A Delsarte–Yudin test of an eigenspace embedding of the Higman–Sims graph as a ground state of exp(−2r²) on S²¹

N = 100 classical particles lie on the unit sphere in ℝ²², and r is the chord between two. The energy E sums exp(−2r²) over all 4950 pairs, and E₀ is its minimum. The candidate is the vertices of the Higman–Sims graph, which is distance-regular with intersection array {22, 21; 1, 6}, projected on the eigenspace −8 of its adjacency matrix and normalized.

Bounds are rounded outwards (lower ones down, upper ones up).

A vertex has 22, 77 others at graph distances 1, 2. The eigenvalue equation for the inner products t_i at distance i reads 22t₁ = −8, 1 + 21t₂ = −8t₁, so they are −4/11, 1/11. Their squares sum to 50/11 over all vertices, which confirms the dimension 100/(50/11) = 22.

With t = x·y = 1 − r²/2, a pair has f(t) = exp(4t − 4). The zonal polynomials of S²¹ are P₁ = t, P₂ = (22t² − 1)/21, P₃ = (8t³ − t)/7, P₄ = (208t⁴ − 48t² + 1)/161, … Decimals are calculated from unrounded values, and then rounded.
t | partners n | f | P₂ | P₃ | P₄
−4/11 | 22 | 0.0042768203 | 1/11 | −4/1331 | −3577/336743
1/11 | 77 | 0.026347981 | −3/77 | −113/9317 | 9041/2357201
So E/N = ½ Σ n f = 1.0614423. The candidate's structure factors S_k = 1 + Σ n P_k are S₁ = 0, S₂ = 0, S₃ = 0, S₄ = 32500/30613, so it's a 3-design. Any configuration's S_k are sums of squares, and for h = Σ c_k P_k,
2E/N = 100c₀ − h(1) + Σ n (f − h) + Σ_(k≥1) c_k S_k.
A bound needs h ≤ f and c₁, c₂, … ≥ 0.

Equality needs h to touch f at each of the candidate's values of t, tangentially. That takes degree 3, which the design's strength covers. The divided differences of f at −4/11, −4/11, 1/11, 1/11 are
order 0: 0.0042768203, 0.0042768203, 0.026347981, 0.026347981
order 1: 0.017107281, 0.048556553, 0.10539192
order 2: 0.069188398, 0.12503781
order 3: 0.12286872
Newton's products expand as
t + 4/11 = 4/11 + P₁
(t + 4/11)² = 43/242 + (8/11) P₁ + (21/22) P₂
(t + 4/11)²(t − 1/11) = 45/2662 + (185/968) P₁ + (147/242) P₂ + (7/8) P₃
So h = 0.024868501 + 0.090908257 P₁ + 0.1406786 P₂ + 0.10751013 P₃. The slack f − h = (t + 4/11)²(t − 1/11)² f⁽⁴⁾(ξ)/24 is nonnegative, like every derivative of f.

Hence E₀/N ≥ (100c₀ − h(1))/2 ≈ (100 × 0.024868501 − 0.36396549)/2. Both slack sums vanish exactly on the candidate, so it is a ground state, and 1.061442 ≤ E₀/N ≤ 1.061443. Newton's products have no negative coefficient on P₁, P₂, …, so the proof works for every f with nonnegative derivatives: the candidate is universally optimal in Cohn and Kumar's sense.

Lower degrees give 0.87 (degree 1, contacts at −0.01) and 0.971 (degree 2, contacts at −1, 0.026).